Vibrational levels v = 0 to 7 of ¹²³Sb³⁷Cl

The ³Σ⁻ state of ¹²³Sb³⁷Cl, not rotating and with electron spin ignored, is modelled in cm⁻¹ on the whole line by

H = −1.163 d²/dx² + V, V = 28250y² − 900y³ + 1400y⁴ + 1400y⁵ + 600y⁶, y = 1 − e⁻ˣ < 1.

Here x = 1.4(r − 2.358) for a bond length r in Å, and the reduced mass 28.418 u gives the kinetic coefficient K = 1.163. V was fitted to CCSD(T)/def2-TZVPP energies from 2.15 to 2.68 Å (rms error 0.1 cm⁻¹ about its unrounded minimum) and made to keep a single well outside that range; the rounded numbers define H.

Enclose the eigenvalues E₀ < … < E₇. Could a single Morse curve have these 8 levels? All claims are about this model, not about experiment.

Bounds, including derived ones and any figure marked "at least", are rounded outwards (lower ones down, upper ones up). Unless stated otherwise, widths and differences come from the printed numbers.

A lower bound on E₇ from a trial function needs one on E₈ first. The Morse curve M = 28300(y − 0.0006)² − 4 lies under V, since V − M ≈ 3.99 + 33.96y − 50y² − 900y³ + 1400y⁴ + 1400y⁵ + 600y⁶ is never negative for y ≤ 1 (Sturm's theorem). Its levels, 362.6206(v + ½) − 1.163(v + ½)² − 4, are lower bounds by the min–max principle: E₀ ≥ 177.0, E₁ ≥ 537.3, E₂ ≥ 895.2, E₃ ≥ 1250.9, E₄ ≥ 1604.2, E₅ ≥ 1955.2, E₆ ≥ 2303.8, E₇ ≥ 2650.2 and E₈ ≥ 2994.2.

As trial functions take φ_v = exp(−(155.57 − v)x − 156.2e⁻ˣ) L_v^(311.14 − 2v)(312.4e⁻ˣ), with L a Laguerre polynomial. They are the eigenfunctions of a Morse curve close to 28375(y − 0.000832)², and their mean energies ε and variances σ² are rational. Kato's inequalities, ε − σ²/(β − ε) ≤ E_v ≤ ε + σ²/(ε − α) for E_(v−1) ≤ α < ε < β ≤ E_(v+1), pass each level's best bound so far to its neighbour. Going down, the first step is 2655.6655 − 19.94/(2994.2 − 2655.6655) for E₇. Going up from E₀ ≤ 181.015, the first step is 541.2582 + 11.24/360.2432 for E₁.

v | ε | σ² | lower | upper
0 | 181.0145 | 5.066 | 181.000 | 181.015
1 | 541.2582 | 11.24 | 541.226 | 541.290
2 | 899.2495 | 12.27 | 899.214 | 899.284
3 | 1254.9955 | 10.87 | 1254.964 | 1255.027
4 | 1608.5033 | 9.302 | 1608.476 | 1608.530
5 | 1959.7798 | 9.369 | 1959.752 | 1959.807
6 | 2308.8317 | 12.53 | 2308.795 | 2308.868
7 | 2655.6655 | 19.94 | 2655.606 | 2655.724

Lehmann's method uses all functions at once: if (H − λ)(H − 2994.2) is negative on a j-dimensional space, at least j levels lie between λ and 2994.2, and as at most 8 lie below that, E_(8−j) > λ. Take exp(−(148.57 + k)x − 156.2e⁻ˣ) for k = 0, …, N − 1, which span φ₀ to φ₇ at N = 8. With Ritz values from above, the widths for some of the levels, in parts per million of the fundamental (360.3 cm⁻¹), are as follows. The first row is the table above, and the others are taken before rounding. Only the first row's time includes optimizing the exponents.

functions | E₀ | E₁ | E₃ | E₅ | E₆ | E₇ | time
one each | 42 | 180 | 170 | 150 | 200 | 330 | 900 ms
N = 8 | <0.001 | <0.001 | 0.26 | 15 | 37 | 130 | 7 ms
N = 12 | <0.001 | <0.001 | <0.001 | <0.001 | <0.001 | 1.1 | 10 ms
N = 16 | <0.001 | <0.001 | <0.001 | <0.001 | <0.001 | <0.001 | 20 ms

For v = 2, 3 and 4, ε is provably below E_v (by up to 0.0030), so the mean alone would have been a false upper bound. The best of these enclosures for ¹²³Sb³⁷Cl, rounded outwards, are:

v | E_v | E_v − 2E_(v−1) + E_(v−2)
0 | [181.00118, 181.00119] | –
1 | [541.25417, 541.25418] | –
2 | [899.25067, 899.25068] | [−2.25651, −2.25647]
3 | [1254.99852, 1254.99853] | [−2.24867, −2.24863]
4 | [1608.50532, 1608.50533] | [−2.24107, −2.24103]
5 | [1959.77844, 1959.77845] | [−2.23370, −2.23366]
6 | [2308.82504, 2308.82505] | [−2.22654, −2.22650]
7 | [2655.65203, 2655.65204] | [−2.21963, −2.21959]

A Morse spectrum has equal second differences, so these levels are not one. Extrapolating it from the lowest three gives 21E₂ − 35E₁ + 15E₀ for v = 7. That lies in [2655.38547, 2655.38618], and is too low by at least 0.26 cm⁻¹.

Gaps and ratios use the printed bounds unless stated. Intermediate decimals and uncertified values are each rounded from full precision.